Which rows of the Q and G conditions a lower bound can do without

Example 1: methylenephosphorane with its C–P bond stretched to 2.35 Å, in 6-31G

Methylenephosphorane (CH₅P, SMILES C=[PH3]), with its C–P bond stretched from 1.69 to 2.35 Å. Its nuclei are fixed at these points, in Å:
C −1.668 0.142 0
P 0.676 −0.033 0
H3 −2.088 −0.303 −0.899
H4 −2.088 −0.303 0.899
H5 1.196 0.662 −1.072
H6 1.654 −1.072 0
H7 1.196 0.662 1.072
We keep 14 electrons in 26 localized RHF/6-31G orbitals, and freeze 12 core electrons. Filled in Hartree–Fock: 1 = sp(C), 2 = σ(C–P), 3 = σ(C–H3), 4 = σ(C–H4), 5 = σ(P–H5), 6 = σ(P–H6), 7 = σ(P–H7). Empty: 8 = σ*(C–P), 9 = σ*(C–H3), 10 = σ*(C–H4), 11 = σ*(P–H5), 12 = σ*(P–H6), 13 = σ*(P–H7). Outer (empty, and beyond the valence shells): 14–17 = s, px, py, pz on C; 18–21 = s, px, py, pz on P; 22 = s on H3; 23 = s on H4; 24 = s on H5; 25 = s on H6; 26 = s on H7.

H is the Hamiltonian in these orbitals, defined by its integrals rounded to doubles, and E₀ is its lowest singlet energy, in this finite basis and not the continuum. Energies are in millihartree, measured from the Hartree–Fock energy, rounded to −381.25571 hartree. Hartree–Fock means the solution that our iterations reach, which need not be the lowest. Bounds are proved, rounding errors included, and other numbers are only computed. The bounds are rounded outwards, and the windows between them come from the printed numbers, as do percentages. A solve can stop short of its optimum, usually by under 0.1 millihartree, so two solves of the same program can differ slightly.

A lower bound L comes from a semidefinite program that writes H − L as a sum of squares, plus terms that vanish at this electron number and spin. The P, Q and G conditions supply the squares O†O in which O is a sum of terms a_p a_q (P), of terms a†_p a†_q (Q), or of terms a†_p a_q and a constant (G). The dual program minimizes the energy over one- and two-electron density matrices that give the vanishing terms a zero mean and no allowed square a negative one. No real state need have these relaxed density matrices. A square's mean is a quadratic form in its coefficients, so each condition says that this form's matrix has no negative eigenvalue. To write it, we normal-order the terms with respect to Hartree–Fock, and count distinct products of spin-orbital operators as orthonormal.

An upper bound comes from a trial state, for which we try two or more choices of orbitals and starting point, suggested by a rough solve of a larger program that also has squares of cubic operators, and keep the most promising. Apart from the bound, we compute the state's second-order perturbation correction, from a random sample of its terms if there are too many to sum.

A selected-CI trial state of about 500,000 determinants in localized orbitals gives E₀ ≤ −188.9, and second-order perturbation theory would lower its energy by 1.9. P, Q and G give E₀ ≥ −259.1, so the window between the bounds is 70.2 wide.

Each of P, Q and G splits into blocks by the spin of O, with a row for each of its orthonormal two-operator terms. The table describes an optimal certificate. A block's weight is the sum of its squared coefficients, its rank counts the orthogonal squares that weigh over 1 millihartree, and its slack is the mean of its squares in the trial state. A spin multiplet of squares counts once in the rank, and in full in the weight.
block | rows | rank | weight | slack
singlet P | 351 | 188 | 14000 | 7.6
triplet P | 325 | 134 | 19000 | 4.7
singlet Q | 351 | 18 | 1600 | 5.9
triplet Q | 325 | 3 | 300 | 1.5
singlet G | 676 | 134 | 21000 | 36.0
triplet G | 676 | 81 | 12000 | 14.3

We now remove rows from Q and G, to make the program smaller. We sort the orbitals into classes: n = 1 (filled, on one atom); f = 2–7 (other filled); e = 8–13 (empty valence); o = 14–26 (outer). The rows n†o of G are the terms a†_p a_q with p in n and q in o, the rows n†o† of Q are the terms a†_p a†_q, and ∗ is any orbital. Each round tries several removals, solves each roughly to find its loss, and keeps the one that loses least per row. We then solve that one accurately, so its bound can differ a little from what the loss suggests. Before solving, we find the rows' weight in the present certificate, and their deletion cost: the mean that the squares would have at the relaxed density matrices, where they now vanish, if we just deleted those terms.

A round's candidates are all such sets of rows, each within one block, that hold over 3.5% of the rows left in Q and G, counting as one any that would remove the same pairs of orbitals from the same block. With P, Q and G alone, we pass over any candidate that has 30% or more of the weight that Q and G began with. If we have more than eight to choose from, we try the four with the lowest value of (deletion cost + 0.01 × weight + 0.3)/rows^1.5, and four others at random. We leave out of the tables any whose solve doesn't converge. We stop after 11 rounds, or sooner if our losses reach half the window of P, Q and G, or if a round has fewer than four removals to compare.

Round 1, with 2028 rows of Q and G. We try 8 of the 38 candidates.
removal | rows | weight | deletion cost
(a) f†∗† from singlet Q | 141 | 1500 | 25.5
(b) e†o† from triplet Q | 78 | 0.1 | 0.05
(c) o†o† from triplet Q | 78 | 0.0 | 0.00
(d) o†∗† from triplet Q | 247 | 4.9 | 0.15
(e) ∗†∗† from triplet Q | 325 | 300 | 0.00
(f) e†o from singlet G | 78 | 2100 | 6.7
(g) o†f from singlet G | 78 | 29 | 28.6
(h) f†∗ from triplet G | 156 | 8000 | 42.9
Losses (here and below, from the unrounded bounds), smallest first: (c) 0.00, (b) 0.05, (d) 0.14, (e) 0.63, (a) 10.7, (h) 32.1, (f) 33.7, (g) 88.9.
We remove (c), which leaves E₀ ≥ −259.1, a window of 70.2.

Round 2, with 1950 rows of Q and G. We try 8 of the 37 candidates.
removal | rows | weight | deletion cost
(a) o†o† from singlet Q | 91 | 3.3 | 3.2
(b) ∗†∗† from singlet Q | 351 | 1600 | 0.00
(c) f†o† from triplet Q | 78 | 4.6 | 0.12
(d) e†o† from triplet Q | 78 | 0.1 | 0.05
(e) o†∗† from triplet Q | 169 | 4.9 | 0.14
(f) ∗†∗† from triplet Q | 247 | 300 | 0.00
(g) ∗†e from singlet G | 156 | 5600 | 138
(h) ∗†e from triplet G | 156 | 2300 | 35.0
Losses, smallest first: (d) 0.05, (c) 0.11, (e) 0.14, (f) 0.62, (a) 3.3, (b) 13.5, (h) 25.9, (g) 2990.
We remove (d), which leaves E₀ ≥ −259.2, a window of 70.3.

Round 3, with 1872 rows of Q and G. We try 8 of the 35 candidates.
removal | rows | weight | deletion cost
(a) f†o† from singlet Q | 78 | 9.5 | 0.25
(b) f†o† from triplet Q | 78 | 3.6 | 0.09
(c) o†∗† from triplet Q | 91 | 3.8 | 0.09
(d) ∗†∗† from triplet Q | 169 | 280 | 0.00
(e) o†o from singlet G | 169 | 2000 | 9.2
(f) o†∗ from singlet G | 338 | 2200 | 54.3
(g) e†∗ from triplet G | 156 | 2300 | 35.9
(h) ∗†f from triplet G | 156 | 1300 | 38.8
Losses, smallest first: (b) 0.09, (c) 0.10, (a) 0.32, (d) 0.58, (g) 28.2, (h) 29.2, (e) 391, (f) 668.
We remove (c), which leaves E₀ ≥ −259.3, a window of 70.4.

Round 4, with 1781 rows of Q and G. We try 8 of the 32 candidates.
removal | rows | weight | deletion cost
(a) f†o† from singlet Q | 78 | 9.5 | 0.26
(b) f†∗† from singlet Q | 141 | 1500 | 25.6
(c) e†o† from singlet Q | 78 | 2.2 | 2.1
(d) e†∗† from singlet Q | 141 | 120 | 28.1
(e) o†o† from singlet Q | 91 | 3.3 | 3.2
(f) o†∗† from singlet Q | 260 | 16 | 5.8
(g) ∗†∗† from singlet Q | 351 | 1600 | 0.00
(h) o†∗ from triplet G | 338 | 1400 | 11.2
Losses, smallest first: (a) 0.32, (c) 2.4, (e) 3.3, (f) 5.3, (b) 10.8, (d) 13.2, (g) 13.7, (h) 14.1.
We remove (a), which leaves E₀ ≥ −259.6, a window of 70.7.

Round 5, with 1703 rows of Q and G. We try 8 of the 31 candidates.
removal | rows | weight | deletion cost
(a) e†o† from singlet Q | 78 | 2.2 | 2.1
(b) o†o† from singlet Q | 91 | 3.2 | 3.2
(c) o†∗† from singlet Q | 182 | 7.1 | 5.5
(d) ∗†∗† from singlet Q | 273 | 1600 | 0.00
(e) ∗†∗† from triplet Q | 78 | 260 | 0.00
(f) o†e from singlet G | 78 | 140 | 5.0
(g) o†f from triplet G | 78 | 7.1 | 6.9
(h) o†o from triplet G | 169 | 1300 | 2.1
Losses, smallest first: (e) 0.50, (a) 2.4, (h) 2.9, (b) 3.2, (g) 3.3, (c) 5.0, (d) 13.3, (f) 19.7.
We remove (e), which leaves E₀ ≥ −260.1, a window of 71.2.

Round 6, with 1625 rows of Q and G. We try 8 of the 30 candidates.
removal | rows | weight | deletion cost
(a) e†o† from singlet Q | 78 | 2.2 | 2.1
(b) o†o† from singlet Q | 91 | 3.2 | 3.2
(c) o†∗† from singlet Q | 182 | 7.3 | 5.5
(d) ∗†∗† from singlet Q | 273 | 1700 | 0.00
(e) o†f from singlet G | 78 | 29 | 28.0
(f) o†∗ from triplet G | 338 | 1500 | 11.3
(g) ∗†e from triplet G | 156 | 2400 | 36.0
(h) ∗†o from triplet G | 338 | 8800 | 15.8
Losses, smallest first: (a) 2.5, (b) 3.3, (c) 5.2, (f) 14.3, (d) 14.8, (h) 24.5, (g) 26.9, (e) 88.5.
We remove (c), which leaves E₀ ≥ −265.3, a window of 76.4.

Round 7, with 1443 rows of Q and G. We try 8 of the 27 candidates.
removal | rows | weight | deletion cost
(a) ∗†∗† from singlet Q | 91 | 790 | 0.00
(b) o†f from singlet G | 78 | 31 | 30.1
(c) o†∗ from singlet G | 338 | 2400 | 57.6
(d) f†o from triplet G | 78 | 5400 | 9.5
(e) o†f from triplet G | 78 | 8.5 | 8.3
(f) o†e from triplet G | 78 | 120 | 2.8
(g) o†o from triplet G | 169 | 1600 | 2.4
(h) o†∗ from triplet G | 338 | 1800 | 13.4
Losses, smallest first: (f) 1.5, (g) 3.2, (e) 4.0, (d) 6.3, (a) 9.6, (h) 18.3, (b) 92.7, (c) 816.
We remove (g), which leaves E₀ ≥ −268.4, a window of 79.5.

Round 8, with 1274 rows of Q and G. We try 8 of the 26 candidates.
removal | rows | weight | deletion cost
(a) e†∗† from singlet Q | 63 | 90 | 15.8
(b) ∗†∗† from singlet Q | 91 | 730 | 0.00
(c) f†o from singlet G | 78 | 7700 | 25.0
(d) o†e from singlet G | 78 | 150 | 5.4
(e) e†∗ from triplet G | 156 | 1900 | 43.8
(f) o†e from triplet G | 78 | 61 | 1.5
(g) o†∗ from triplet G | 169 | 74 | 14.2
(h) ∗†o from triplet G | 169 | 8900 | 18.0
Losses, smallest first: (f) 1.5, (a) 8.9, (b) 9.5, (g) 15.1, (d) 19.9, (h) 26.8, (e) 37.5, (c) 159.
We remove (f), which leaves E₀ ≥ −270.0, a window of 81.1.

Round 9, with 1196 rows of Q and G. We try 8 of the 25 candidates.
removal | rows | weight | deletion cost
(a) ∗†∗† from singlet Q | 91 | 730 | 0.00
(b) o†e from singlet G | 78 | 160 | 5.7
(c) o†o from singlet G | 169 | 1900 | 9.8
(d) o†∗ from singlet G | 338 | 2100 | 59.9
(e) e†∗ from triplet G | 156 | 1400 | 43.7
(f) o†f from triplet G | 78 | 11 | 10.8
(g) o†∗ from triplet G | 91 | 14 | 13.0
(h) ∗†f from triplet G | 156 | 1200 | 51.5
Losses, smallest first: (a) 9.6, (f) 11.6, (g) 13.6, (b) 20.4, (e) 37.0, (h) 45.3, (c) 862, (d) 1380.
We remove (a), which leaves E₀ ≥ −279.6, a window of 90.7.

Round 10, with 1105 rows of Q and G. We try 8 of the 22 candidates.
removal | rows | weight | deletion cost
(a) o†e from singlet G | 78 | 150 | 6.0
(b) o†o from singlet G | 169 | 1900 | 9.7
(c) o†∗ from singlet G | 338 | 2100 | 57.1
(d) ∗†e from singlet G | 156 | 6400 | 179
(e) f†∗ from triplet G | 156 | 9800 | 58.3
(f) o†∗ from triplet G | 91 | 13 | 12.6
(g) ∗†f from triplet G | 156 | 1000 | 54.1
(h) ∗†e from triplet G | 78 | 3000 | 47.2
Losses, smallest first: (f) 13.4, (a) 19.7, (g) 49.0, (h) 55.8, (e) 59.7, (b) 852, (c) 1370, (d) 3660.
We remove (f), which leaves E₀ ≥ −292.9, a window of 104.0.

Round 11, with 1014 rows of Q and G. We try 8 of the 28 candidates.
removal | rows | weight | deletion cost
(a) f†e from singlet G | 36 | 4300 | 96.1
(b) e†∗ from singlet G | 156 | 5300 | 194
(c) o†e from singlet G | 78 | 210 | 7.0
(d) o†o from singlet G | 169 | 1500 | 7.3
(e) o†∗ from singlet G | 338 | 1700 | 66.7
(f) e†∗ from triplet G | 156 | 2000 | 45.2
(g) ∗†e from triplet G | 78 | 2900 | 40.8
(h) ∗†∗ from triplet G | 338 | 8200 | 0.00
Losses, smallest first: (c) 18.4, (g) 50.0, (f) 52.5, (h) 63.7, (a) 499, (d) 910, (e) 1860, (b) 3760.
We remove (h), which leaves E₀ ≥ −356.7, a window of 167.8.

In all, removing 67% of the rows of Q and G has taken the window from 70.2 to 167.8.

Example 2: vinyllithium with the three bonds at C2 each 8° out of plane, in 6-31G

The definitions and methods carry over from above, with every symbol now referring to this example.

Vinyllithium (C₂H₃Li, SMILES [Li]C=C, with its heavy atoms numbered from the left), with the three bonds at C2 each 8° out of plane. Its nuclei are fixed at these points, in Å:
Li −0.061 −0.565 −1.763
C2 0.076 0.566 −0.265
C3 −0.001 −0.309 0.738
H4 −0.195 1.568 0.083
H5 0.044 −1.39 0.582
H6 −0.115 −0.024 1.785
We keep 12 electrons in 30 localized RHF/6-31G orbitals, and freeze 6 core electrons. Filled in Hartree–Fock: 1 = σ(Li–C2), 2 = σ(C2–C3), 3 = π(C2–C3), 4 = σ(C2–H4), 5 = σ(C3–H5), 6 = σ(C3–H6). Empty: 7 = sp(Li), 8 = p(Li), 9 = p′(Li), 10 = σ*(Li–C2), 11 = σ*(C2–C3), 12 = π*(C2–C3), 13 = σ*(C2–H4), 14 = σ*(C3–H5), 15 = σ*(C3–H6). Outer (empty, and beyond the valence shells): 16–19 = s, px, py, pz on Li; 20–23 = s, px, py, pz on C2; 24–27 = s, px, py, pz on C3; 28 = s on H4; 29 = s on H5; 30 = s on H6.

Energies are in millihartree, measured from the Hartree–Fock energy, rounded to −84.82746 hartree.

The T2′ condition supplies (C + u)†(C + u) + (C + v)(C + v)†, whose three-body parts cancel. Here C is a sum of cubic terms a†_p a_q a_r, and u and v are sums of single annihilators. We use the doublet part of T2′, in which C has spin ½ and is a sum of terms E_pq a_r, where E_pq = a†_p↑ a_q↑ + a†_p↓ a_q↓.

A selected-CI trial state of about 1 million determinants in localized orbitals gives E₀ ≤ −212.8, and second-order perturbation theory would lower its energy by 1.7. P, Q and G give E₀ ≥ −276.5, so the window between the bounds is 63.7 wide.

We also impose T2′ on the 3375 index triples pqr with no outer index, and keep it throughout this search. Then E₀ ≥ −253.9, a window of 41.1.

The table describes an optimal certificate, apart from its T2′ squares. With T2′, the ranks can depend on how many squares our solver starts with, and need not be what the optimum requires.
block | rows | rank | weight | slack
singlet P | 465 | 292 | 24000 | 3.6
triplet P | 435 | 250 | 46000 | 4.9
singlet Q | 465 | 8 | 1400 | 2.0
triplet Q | 435 | 0 | under 1 | 0.0
singlet G | 900 | 126 | 21000 | 15.4
triplet G | 900 | 80 | 8800 | 2.9

We now remove rows from Q and G, to make the program smaller. We sort the orbitals into classes: f = 1–6 (filled); e = 7–15 (empty valence); o = 16–30 (outer). The rows f†o of G are the terms a†_p a_q with p in f and q in o, the rows f†o† of Q are the terms a†_p a†_q, and ∗ is any orbital.

Round 1, with 2700 rows of Q and G. We try 8 of the 32 candidates.
removal | rows | weight | deletion cost
(a) o†o† from singlet Q | 120 | 3.2 | 3.2
(b) f†∗† from triplet Q | 159 | 0.0 | 0.00
(c) e†∗† from triplet Q | 225 | 0.0 | 0.00
(d) o†∗† from triplet Q | 330 | 0.0 | 0.00
(e) ∗†∗† from triplet Q | 435 | 0.0 | 0.00
(f) e†∗ from singlet G | 270 | 2500 | 133
(g) ∗†e from singlet G | 270 | 5700 | 112
(h) e†∗ from triplet G | 270 | 690 | 9.4
Losses (here and below, from the unrounded bounds), smallest first: (e) 0.00, (b) 0.00, (c) 0.00, (d) 0.00, (a) 2.8, (h) 4.0, (g) 149, (f) 151.
We remove (e), which leaves E₀ ≥ −253.9, a window of 41.1.

Round 2, with 2265 rows of Q and G. We try 8 of the 33 candidates.
removal | rows | weight | deletion cost
(a) f†o† from singlet Q | 90 | 4.6 | 0.13
(b) o†∗† from singlet Q | 345 | 10 | 5.7
(c) ∗†∗† from singlet Q | 465 | 1400 | 0.00
(d) o†∗ from singlet G | 450 | 2000 | 53.5
(e) ∗†e from singlet G | 270 | 5700 | 112
(f) ∗†o from singlet G | 450 | 13000 | 44.0
(g) o†f from triplet G | 90 | 7.3 | 7.0
(h) o†e from triplet G | 135 | 72 | 0.86
Losses, smallest first: (a) 0.22, (h) 0.65, (b) 3.2, (c) 3.2, (g) 3.2, (e) 149, (d) 290, (f) 304.
We remove (a), which leaves E₀ ≥ −254.1, a window of 41.3.

Round 3, with 2175 rows of Q and G. We try 8 of the 31 candidates.
removal | rows | weight | deletion cost
(a) e†o† from singlet Q | 135 | 2.4 | 2.3
(b) o†∗† from singlet Q | 255 | 5.5 | 5.4
(c) e†∗ from singlet G | 270 | 2500 | 134
(d) o†f from singlet G | 90 | 46 | 44.5
(e) o†f from triplet G | 90 | 7.4 | 7.2
(f) o†e from triplet G | 135 | 72 | 0.86
(g) o†∗ from triplet G | 450 | 630 | 8.3
(h) ∗†o from triplet G | 450 | 7600 | 9.8
Losses, smallest first: (f) 0.66, (a) 2.0, (b) 3.0, (e) 3.3, (g) 7.7, (h) 8.5, (c) 151, (d) 163.
We remove (f), which leaves E₀ ≥ −254.8, a window of 42.0.

Round 4, with 2040 rows of Q and G. We try 8 of the 31 candidates.
removal | rows | weight | deletion cost
(a) e†o† from singlet Q | 135 | 2.4 | 2.4
(b) o†∗† from singlet Q | 255 | 5.7 | 5.6
(c) ∗†∗† from singlet Q | 375 | 1300 | 0.00
(d) o†f from singlet G | 90 | 46 | 44.7
(e) ∗†o from singlet G | 450 | 13000 | 44.3
(f) e†e from triplet G | 81 | 97 | 0.50
(g) o†o from triplet G | 225 | 470 | 0.49
(h) ∗†o from triplet G | 450 | 7200 | 9.4
Losses, smallest first: (f) 0.31, (g) 0.49, (a) 2.1, (b) 3.1, (c) 3.1, (h) 7.9, (d) 165, (e) 322.
We remove (g), which leaves E₀ ≥ −255.2, a window of 42.4.

Round 5, with 1815 rows of Q and G. We try 8 of the 29 candidates.
removal | rows | weight | deletion cost
(a) e†o† from singlet Q | 135 | 2.5 | 2.4
(b) o†∗† from singlet Q | 255 | 5.8 | 5.7
(c) e†e from singlet G | 81 | 1100 | 21.0
(d) o†f from singlet G | 90 | 46 | 45.0
(e) o†e from singlet G | 135 | 250 | 4.1
(f) ∗†e from singlet G | 270 | 5700 | 113
(g) e†e from triplet G | 81 | 62 | 0.34
(h) e†o from triplet G | 135 | 150 | 0.19
Losses, smallest first: (h) 0.19, (g) 0.24, (a) 2.1, (b) 3.3, (e) 16.6, (c) 34.4, (f) 151, (d) 168.
We remove (h), which leaves E₀ ≥ −255.4, a window of 42.6.

Round 6, with 1680 rows of Q and G. We try 8 of the 27 candidates.
removal | rows | weight | deletion cost
(a) e†o† from singlet Q | 135 | 2.5 | 2.4
(b) o†∗† from singlet Q | 255 | 5.8 | 5.7
(c) ∗†∗† from singlet Q | 375 | 1300 | 0.00
(d) f†∗ from singlet G | 180 | 16000 | 190
(e) o†o from singlet G | 225 | 1700 | 5.2
(f) ∗†o from singlet G | 450 | 13000 | 44.2
(g) ∗†∗ from singlet G | 900 | 21000 | 1.0
(h) e†e from triplet G | 81 | 50 | 0.28
Losses, smallest first: (h) 0.27, (a) 2.1, (b) 3.3, (c) 3.3, (e) 64.5, (f) 415, (d) 493, (g) 576.
We remove (h), which leaves E₀ ≥ −255.7, a window of 42.9.

Round 7, with 1599 rows of Q and G. We try 8 of the 24 candidates.
removal | rows | weight | deletion cost
(a) f†∗† from singlet Q | 75 | 1300 | 17.0
(b) e†o† from singlet Q | 135 | 2.5 | 2.4
(c) o†o† from singlet Q | 120 | 3.4 | 3.4
(d) o†∗† from singlet Q | 255 | 5.9 | 5.8
(e) ∗†∗† from singlet Q | 375 | 1300 | 0.00
(f) e†o from singlet G | 135 | 1300 | 3.8
(g) f†o from triplet G | 90 | 6200 | 9.0
(h) o†f from triplet G | 90 | 8.0 | 7.7
Losses, smallest first: (b) 2.2, (c) 3.0, (d) 3.3, (e) 3.4, (a) 3.4, (h) 6.4, (g) 7.0, (f) 16.7.
We remove (e), which leaves E₀ ≥ −259.1, a window of 46.3.

Round 8, with 1224 rows of Q and G. We try 8 of the 22 candidates.
removal | rows | weight | deletion cost
(a) f†∗ from singlet G | 180 | 17000 | 197
(b) o†f from singlet G | 90 | 49 | 47.3
(c) o†e from singlet G | 135 | 270 | 4.4
(d) o†o from singlet G | 225 | 1800 | 5.9
(e) o†∗ from singlet G | 450 | 2100 | 57.3
(f) ∗†∗ from singlet G | 900 | 22000 | 0.95
(g) e†f from triplet G | 54 | 12 | 11.2
(h) ∗†f from triplet G | 180 | 44 | 21.8
Losses, smallest first: (g) 3.8, (h) 9.6, (c) 16.1, (d) 62.4, (b) 168, (e) 354, (a) 498, (f) 576.
We remove (h), which leaves E₀ ≥ −268.7, a window of 55.9.

Round 9, with 1044 rows of Q and G. We try 8 of the 18 candidates.
removal | rows | weight | deletion cost
(a) e†e from singlet G | 81 | 1000 | 18.2
(b) e†o from singlet G | 135 | 1700 | 4.9
(c) e†∗ from singlet G | 270 | 2800 | 128
(d) o†e from singlet G | 135 | 280 | 4.0
(e) o†o from singlet G | 225 | 1600 | 4.3
(f) o†∗ from singlet G | 450 | 2000 | 62.9
(g) ∗†∗ from singlet G | 900 | 21000 | 0.73
(h) f†o from triplet G | 90 | 1400 | 0.32
Losses, smallest first: (h) 0.22, (d) 13.3, (b) 15.5, (a) 30.4, (e) 60.1, (c) 151, (f) 387, (g) 617.
We remove (h), which leaves E₀ ≥ −268.9, a window of 56.1.

Round 10, with 954 rows of Q and G. We try 8 of the 17 candidates.
removal | rows | weight | deletion cost
(a) f†e from singlet G | 54 | 4500 | 90.0
(b) e†f from singlet G | 54 | 100 | 103
(c) e†∗ from singlet G | 270 | 2900 | 128
(d) o†e from singlet G | 135 | 290 | 4.1
(e) o†o from singlet G | 225 | 1700 | 4.3
(f) o†∗ from singlet G | 450 | 2000 | 62.9
(g) ∗†∗ from singlet G | 900 | 21000 | 0.73
(h) f†e from triplet G | 54 | 11 | 0.00
Losses, smallest first: (h) 0.00, (d) 13.5, (b) 102, (a) 113, (c) 152, (e) 318, (f) 691, (g) 1030.
We remove (h), which leaves E₀ ≥ −268.9, a window of 56.1.

Round 11, with 900 rows of Q and G. We try 8 of the 16 candidates.
removal | rows | weight | deletion cost
(a) f†f from singlet G | 36 | 1200 | 23.6
(b) f†o from singlet G | 90 | 11000 | 42.1
(c) e†o from singlet G | 135 | 1800 | 5.2
(d) e†∗ from singlet G | 270 | 2900 | 128
(e) o†e from singlet G | 135 | 290 | 4.1
(f) o†o from singlet G | 225 | 1700 | 4.3
(g) o†∗ from singlet G | 450 | 2000 | 62.9
(h) ∗†∗ from singlet G | 900 | 21000 | 0.73
Losses, smallest first: (e) 13.5, (c) 16.4, (d) 152, (b) 203, (a) 286, (f) 318, (g) 691, (h) 1030.
We remove (e), which leaves E₀ ≥ −282.4, a window of 69.6.

In all, removing 72% of the rows of Q and G has taken the window from 41.1 to 69.6.